Building a superpotential for a charge screened by an exponential cloud, one function at a time

In the continuum in three dimensions, H = −½∇² + V(r) in atomic units, with V(r) = −(1/r + 0.05)e^(−0.1r). Bound the lowest level E with ℓ = 0 and with ℓ = 1 by factorizing H. Errors are relative to the binding energy.

Bounds are rounded outwards (lower ones down, upper ones up). Errors come from the printed numbers, unless stated otherwise.

For ℓ = 0 and any φ(r), let A = d/dr − 1/r + φ. On reduced radial functions H = ½A†A + L, where L = V + ½(φ′ + 2φ/r − φ²), so E ≥ inf L (Barta), as A†A ≥ 0. If the solution of Au = 0 has a finite norm and energy, it gives the upper bound ⟨L⟩. Maximizing inf L is a convex problem. Of 27 candidate terms, each step adds the one that does best and can be rounded and proved in interval arithmetic, with near ties going to the shorter formula. A few of the others, picked by rank, are compared with it, using unrounded and uncertified optima. The tables give each step's bounds, L at a few radii, and the time to round and prove the lower bound. Errors are measured from the middle of the node count's interval.

1. Alone, a constant leaves an error of 11%. Using 1/(5 + r) instead would make it 1.7 times as large, and using e^(−0.2r) instead would make it 2.0 times as large. With φ = 1, L = 1/r − 0.5 − e^(−0.1r)/r − 0.05e^(−0.1r) ≥ −0.5, tightest at r = ∞. Here u = r exp(−r).
2. Adding 1/(5 + r) removes 92% of the error. That gain would be 99% as large with e^(−0.2r), 54% with 1/r and under 1% with r e^(−r). With φ = 0.953 + 0.28/(5 + r), L = 0.953/r − 0.4541045 − e^(−0.1r)/r − 0.05e^(−0.1r) + 0.28/(r(5 + r)) − 0.26684/(5 + r) − 0.1792/(5 + r)² ≥ −0.4542, tightest at r ≈ 0.91 and ∞. Here u = r (5 + r)^(−0.28) exp(−0.953r).
3. Adding r e^(−0.2r) removes 96% of the error. That gain would be 99% as large with r/(25 + r²), 88% with r/√(4 + r²) and under 1% with 1/r. With φ = 0.949 + 0.255/(5 + r) + 0.01r e^(−0.2r), L = 0.949/r − 0.4503005 − e^(−0.1r)/r − 0.05e^(−0.1r) + 0.015e^(−0.2r) − 0.01049r e^(−0.2r) + 0.255/(r(5 + r)) − 0.241995/(5 + r) − 0.00005r²e^(−0.4r) − 0.00255r e^(−0.2r)/(5 + r) − 0.1600125/(5 + r)² ≥ −0.45039, tightest at r ≈ 1.4.
4. Adding r e^(−0.25r²) removes 69% of the error. That gain would be 93% as large with r/√(4 + r²). With φ = 0.9489 + 0.2556/(5 + r) + 0.0106r e^(−0.2r) − 0.000576r e^(−0.25r²), φ′ = −0.2556/(5 + r)² + 0.00212(5 − r)e^(−0.2r) + 0.000288(r² − 2)e^(−0.25r²) and L ≥ −0.450274, tightest at r ≈ 0.73 and 2.0.

A validated node count gives −0.450221506 < E < −0.450221504.
step | lower | error | upper | error | L(0.2) | L(0.67) | L(1.3) | L(2.4) | L(5) | time
1 | −0.5 | 11% | −0.45022135 | 0.000034% | −0.450 | −0.450 | −0.450 | −0.450 | −0.452 | 7 ms
2 | −0.4542 | 0.88% | −0.450204 | 0.0039% | −0.4278 | −0.4532 | −0.4531 | −0.4477 | −0.4380 | 40 ms
3 | −0.45039 | 0.037% | −0.45022113 | 0.000083% | −0.45027 | −0.45030 | −0.45038 | −0.45016 | −0.44725 | 80 ms
4 | −0.450274 | 0.012% | −0.45022135 | 0.000034% | −0.450214 | −0.450273 | −0.450266 | −0.450259 | −0.44808 | 0.1 s

Refitting without one term multiplies the final unrounded error by 25 (a constant), 990 (1/(5 + r)), 37 (r e^(−0.2r)) and 3.1 (r e^(−0.25r²)).

For ℓ = 1, L = V + ½(φ′ + 4φ/r − φ²).

1. Alone, 1/(20 + r) leaves an error of 13%. Using e^(−0.05r) instead would make it 1.2 times as large, and using 1/√r instead would make it 3.8 times as large. With φ = 12/(20 + r), L = −e^(−0.1r)/r − 0.05e^(−0.1r) + 24/(r(20 + r)) − 78/(20 + r)² ≥ −0.0866, tightest at r ≈ 3.9. Here u = r² (20 + r)⁻¹².
2. Adding r e^(−0.05r) removes 98% of the error. That gain would be 99% as large with r/√(100 + r²). With φ = 10.004/(20 + r) + 0.0239r e^(−0.05r), L = 0.05975e^(−0.05r) − 0.0005975r e^(−0.05r) − e^(−0.1r)/r − 0.05e^(−0.1r) − 0.000285605r²e^(−0.1r) + 20.008/(r(20 + r)) − 0.2390956r e^(−0.05r)/(20 + r) − 55.042008/(20 + r)² ≥ −0.07701, tightest at r ≈ 5.3. Here u = r² (20 + r)^(−10.004) exp(9.56e^(−0.05r) + 0.478r e^(−0.05r)).
3. Adding r e^(−0.01r²) removes 85% of the error. That gain would be 95% as large with a constant. With φ = 10.006/(20 + r) + 0.0259r e^(−0.05r) − 0.001847r e^(−0.01r²), φ′ = −10.006/(20 + r)² + 0.001295(20 − r)e^(−0.05r) + 0.00003694(r² − 50)e^(−0.01r²) and L ≥ −0.076853, tightest at r ≈ 2.8 and 7.5.

A validated node count gives −0.076825068 < E < −0.076825067.
step | lower | error | upper | error | L(1) | L(2.8) | L(4.7) | L(7.4) | L(10) | time
1 | −0.0866 | 13% | −0.0756 | 1.6% | 0.0159 | −0.0818 | −0.0853 | −0.0739 | −0.0618 | 10 ms
2 | −0.07701 | 0.24% | −0.0768208 | 0.0056% | −0.07695 | −0.07692 | −0.07699 | −0.07681 | −0.07588 | 50 ms
3 | −0.076853 | 0.036% | −0.07682465 | 0.00054% | −0.076691 | −0.076852 | −0.076842 | −0.076852 | −0.076754 | 0.1 s

At step 3 the dual optimum (uncertified), the lowest-energy distribution that these terms can't rule out, puts probabilities 0.515 and 0.485 at r ≈ 2.82 and 7.53. Its ⟨r⟩ ≈ 5.10 and ⟨V⟩ ≈ −0.199 compare with the true 5.08 and −0.199.

These factorizations alone put the excitation energy between 0.373368 and 0.373450.